Ground-state bootstrap of three planar rotors with antiferromagnetic coupling

The angles φⱼ have period 2π, and nⱼ = −i ∂/∂φⱼ has no cut-off. H = n₁² + n₂² + n₃² + V, with
  V = 2 cos(φ₁ − φ₃) + 2 cos(φ₁ − φ₂) + cos 3φ₁ − 2 cos 3φ₃.
Bound the ground energy E₀ on both sides.

Bounds are rounded outwards (lower ones down, upper ones up). Gaps and growth factors come from the printed numbers.

The ground state is invariant under (φ₁, φ₂, φ₃) → (−φ₁, −φ₂, −φ₃). For an angle θ, write i[H, θ] = 2κm with [θ, m] = i, and V′ = i[m, V]. The stationarity of m sin tθ is the recursion 2κt⟨m cos tθ m⟩ = ⟨V′ sin tθ⟩ − ½κt³⟨cos tθ⟩. For instance, at t = 1:
  θ = 3φ₁: κ = 9, m = (1/3)n₁, V′ = (−2 sin(φ₁ − φ₃) − 2 sin(φ₁ − φ₂) − 3 sin 3φ₁)/3
    ⟨m cos θ m⟩ = (−3 − 27⟨cos 3φ₁⟩ − 2⟨cos(2φ₁ + φ₂)⟩ − 2⟨cos(2φ₁ + φ₃)⟩ + 2⟨cos(4φ₁ − φ₃)⟩ + 2⟨cos(4φ₁ − φ₂)⟩ + 3⟨cos 6φ₁⟩)/108
  θ = φ₁ − φ₃: κ = 2, m = 0.5n₁ − 0.5n₃, V′ = −2 sin(φ₁ − φ₃) − sin(φ₁ − φ₂) − 1.5 sin 3φ₁ − 3 sin 3φ₃
    ⟨m cos θ m⟩ = (−4 − 4⟨cos(φ₁ − φ₃)⟩ − 2⟨cos(φ₂ − φ₃)⟩ − 3⟨cos(2φ₁ + φ₃)⟩ + 6⟨cos(φ₁ + 2φ₃)⟩ + 4⟨cos(2φ₁ − 2φ₃)⟩ + 2⟨cos(2φ₁ − φ₂ − φ₃)⟩ + 3⟨cos(4φ₁ − φ₃)⟩ − 6⟨cos(φ₁ − 4φ₃)⟩)/16
  θ = φ₁ − φ₂: κ = 2, m = 0.5n₁ − 0.5n₂, V′ = −sin(φ₁ − φ₃) − 2 sin(φ₁ − φ₂) − 1.5 sin 3φ₁
    ⟨m cos θ m⟩ = (−4 − 4⟨cos(φ₁ − φ₂)⟩ − 2⟨cos(φ₂ − φ₃)⟩ − 3⟨cos(2φ₁ + φ₂)⟩ + 2⟨cos(2φ₁ − φ₂ − φ₃)⟩ + 4⟨cos(2φ₁ − 2φ₂)⟩ + 3⟨cos(4φ₁ − φ₂)⟩)/16

For a real periodic F, H is the local energy ε = (H exp F)/exp F plus a positive form in the operators ∂ⱼ − ∂ⱼF. Take
  F = −0.3 cos(φ₁ − φ₃) − 0.5 cos(φ₁ − φ₂) − 0.1 cos 3φ₁ + 0.2 cos 3φ₃
  ∂₁F = 0.3 sin(φ₁ − φ₃) + 0.5 sin(φ₁ − φ₂) + 0.3 sin 3φ₁
  ∂₂F = −0.5 sin(φ₁ − φ₂)
  ∂₃F = −0.3 sin(φ₁ − φ₃) − 0.6 sin 3φ₃
  ε = −0.565 + 1.4 cos(φ₁ − φ₃) + cos(φ₁ − φ₂) − 0.15 cos(φ₂ − φ₃) + 0.1 cos 3φ₁ − 0.15 cos(2φ₁ + φ₂) − 0.09 cos(2φ₁ + φ₃) + 0.18 cos(φ₁ + 2φ₃) − 0.2 cos 3φ₃ + 0.09 cos(2φ₁ − 2φ₃) + 0.15 cos(2φ₁ − φ₂ − φ₃) + 0.25 cos(2φ₁ − 2φ₂) + 0.09 cos(4φ₁ − φ₃) + 0.15 cos(4φ₁ − φ₂) − 0.18 cos(φ₁ − 4φ₃) + 0.045 cos 6φ₁ + 0.18 cos 6φ₃
A sum of squares proves ε ≥ −3.3, so E₀ ≥ −3.3. With more harmonics,
  F = −0.52 cos(φ₁ − φ₃) − 0.63 cos(φ₁ − φ₂) − 0.08 cos 3φ₁ − 0.13 cos(φ₁ + 2φ₃) + 0.15 cos 3φ₃ − 0.04 cos(2φ₁ − 2φ₂)
  ε = −0.846 + 1.077 cos(φ₁ − φ₃) + 0.6392 cos(φ₁ − φ₂) − 0.3276 cos(φ₂ − φ₃) + 0.28 cos 3φ₁ − 0.1512 cos(2φ₁ + φ₂) − 0.1924 cos(2φ₁ + φ₃) − 0.0192 cos(φ₁ + 2φ₂) − 0.416 cos(φ₁ + 2φ₃) − 0.0819 cos(φ₂ + 2φ₃) − 0.5824 cos 3φ₃ + 0.2392 cos(2φ₁ − 2φ₃) + 0.3276 cos(2φ₁ − φ₂ − φ₃) + 0.0769 cos(2φ₁ − 2φ₂) − 0.0416 cos(φ₁ − 2φ₂ + φ₃) + 0.1248 cos(4φ₁ − φ₃) + 0.1512 cos(4φ₁ − φ₂) + 0.0819 cos(2φ₁ − φ₂ + 2φ₃) − 0.234 cos(φ₁ − 4φ₃) − 0.0104 cos(φ₁ − 2φ₂ − 2φ₃) + 0.0288 cos 6φ₁ + 0.0312 cos(4φ₁ + 2φ₃) + 0.0416 cos(3φ₁ − 2φ₂ − φ₃) + 0.1008 cos(3φ₁ − 3φ₂) + 0.04225 cos(2φ₁ + 4φ₃) − 0.117 cos(φ₁ + 5φ₃) + 0.10125 cos 6φ₃ + 0.0192 cos(5φ₁ − 2φ₂) + 0.0104 cos(3φ₁ − 2φ₂ + 2φ₃) + 0.0064 cos(4φ₁ − 4φ₂)
Now ε ≥ −2.77, so E₀ ≥ −2.77.

At level L, an operator O combines products of up to L of V's exponentials, and of up to L − 1 with one nⱼ. Every state has ⟨O†O⟩ ≥ 0, and the ground state is stationary and has ⟨O†[H, O]⟩ ≥ 0 too. The least and greatest ⟨H⟩ that they allow bound E₀, by exactly checked semidefinite duals. The gap is from the lower bound to the best trial energy, relative to the energy gained from V, −E₀ ≈ 1.91.

L | operators | lower, from ⟨O†O⟩ alone | lower | upper | gap | seconds
1 | 12 | −2.81 | −2.36 | none | 0.23 | 0.1
2 | 68 | −1.964 | −1.932 | 3.92 | 0.010 | 15

Trial states give E₀ ≤ −1.57 (a product state) and E₀ ≤ −1.912 (all |nⱼ| ≤ 9). With constraints left out at level 2:

restriction | lower | distance from the best trial energy grows by
⟨O†[H, O]⟩ ≥ 0 only at level 1, stationarity kept | −1.954 | ×2.1
no new operator uses φ₁ − φ₃ | −2.05 | ×6.9
no new operator uses 3φ₃ | −2.03 | ×5.9

The constraints bound other means too. The last two columns are uncertified.

mean of | certified at level 2, with ⟨H⟩ ≤ the trial energy | an optimum of ⟨O†O⟩ ≥ 0 at level 1 | product state
cos(φ₁ − φ₂) | [−0.676, −0.609] | −0.68 | −0.60
cos(φ₁ − φ₃) | [−0.711, −0.640] | −0.73 | −0.69
cos 3φ₁ | [−0.205, −0.143] | −0.39 | −0.26
cos 3φ₃ | [0.228, 0.300] | 0.41 | 0.31

Second-order perturbation theory gives −2.278, which is provably too low. The harmonic approximation min V + ½Σω, with min V ≈ −7 and ω ≈ 1.81, 5.06, 6.41, gives −0.36, which is provably too high.